Symmetry sectors of hard-core bosons on a square pyramid

The bonds ⟨ij⟩ are 1–2, 1–4, 1–5, 2–3, 2–5, 3–4, 3–5, 4–5. N bosons, at most one to a site, have H = Σ [V nᵢnⱼ + t(bᵢ†bⱼ + bⱼ†bᵢ)]. Enclose the lowest eigenvalue E₀, and find its symmetry, for
  (a) N = 3; t = 3; V = −1
  (b) N = 3; t = 2; V = −1
  (c) N = 3; t = 3 on 1–2, 1–4, 2–3, 3–4 and 1 elsewhere; V = −1 on 1–2, 1–4, 2–3, 3–4 and −2 elsewhere

Bounds are rounded outwards (lower ones down, upper ones up).

(a) Split the 10 states by their signs under the site swap (1 2)(3 4) and the site swap (1 3)(2 4). In a sector, the amplitudes of a few configurations fix the rest, and each row below gives Hψ at one of them.

Sector (+ +), on 11100, 11001, 10101, 10011: [[4, 3, 3, 3], [6, −3, 6, 0], [6, 6, −2, 6], [6, 0, 6, −3]]. Its characteristic polynomial is x⁴ + 4x³ − 137x² − 714x − 882 = (x + 3)(x³ + x² − 140x − 294). At x = −11.18 − u, x³ + x² − 140x − 294 is −(u³ + 32.54u² + 212.6172u + 1.22…), which has no zero for u ≥ 0, and at x = −11.17 it has the other sign, about 0.90. The factor x + 3 vanishes at −3. So the lowest root lies between −11.18 and −11.17.

Sector (+ −), on 11100, 11001: [[−2, 3], [6, −3]]. Each diagonal entry, less the sizes of the rest of its row, gives the start of a Gershgorin disc: −5, −9. So no level is below −9.

Sector (− +), on 11100, 10101: [[−8, 3], [6, −2]]. Gershgorin's discs start at −11, −8. So no level is below −11.

Sector (− −), on 11100, 10011: [[−2, −3], [−6, −3]]. Gershgorin's discs start at −5, −9. So no level is below −9.

So −11.18 ≤ E₀ ≤ −11.17, in sector (+ +). Every level of the other sectors is at least 0.17 higher.

(b) Split the 10 states by their signs under the site swap (1 2)(3 4) and the site swap (1 3)(2 4).

Sector (+ +), on 11100, 11001, 10101, 10011: [[2, 2, 2, 2], [4, −3, 4, 0], [4, 4, −2, 4], [4, 0, 4, −3]]. Its polynomial is x⁴ + 6x³ − 51x² − 312x − 396 = (x + 3)(x³ + 3x² − 60x − 132). At x = −8.31 − u, x³ + 3x² − 60x − 132 is −(u³ + 21.93u² + 97.3083u + 0.0878…), and at x = −8.3 it is 0.883. The factor x + 3 vanishes at −3. So the lowest root lies between −8.31 and −8.3.

Sector (+ −), on 11100, 11001: [[−2, 2], [4, −3]]. Gershgorin's discs start at −4, −7. So no level is below −7.

Sector (− +), on 11100, 10101: [[−6, 2], [4, −2]]. Gershgorin's discs start at −8, −6. So no level is below −8.

Sector (− −), on 11100, 10011: [[−2, −2], [−4, −3]]. Gershgorin's discs start at −4, −7. So no level is below −7.

So −8.31 ≤ E₀ ≤ −8.3, in sector (+ +). Every level of the other sectors is at least 0.30 higher.

(c) Split the 10 states by their signs under the site swap (1 2)(3 4) and the site swap (1 3)(2 4).

Sector (+ +), on 11100, 11001, 10101, 10011: [[4, 1, 1, 1], [2, −5, 6, 0], [2, 6, −4, 6], [2, 0, 6, −5]]. Its polynomial is x⁴ + 10x³ − 69x² − 336x + 670 = (x + 5)(x³ + 5x² − 94x + 134). At x = −13.02 − u, x³ + 5x² − 94x + 134 is −(u³ + 34.06u² + 284.3612u + 1.67…), and at x = −13.01 it is about 1.17. The factor x + 5 vanishes at −5. So the lowest root lies between −13.02 and −13.01.

Sector (+ −), on 11100, 11001: [[−2, 1], [2, −5]]. Gershgorin's discs start at −3, −7. So no level is below −7.

Sector (− +), on 11100, 10101: [[−8, 1], [2, −4]]. Gershgorin's discs start at −9, −6. So no level is below −9.

Sector (− −), on 11100, 10011: [[−2, −1], [−2, −5]]. Gershgorin's discs start at −3, −7. So no level is below −7.

So −13.02 ≤ E₀ ≤ −13.01, in sector (+ +). Every level of the other sectors is at least 4.01 higher.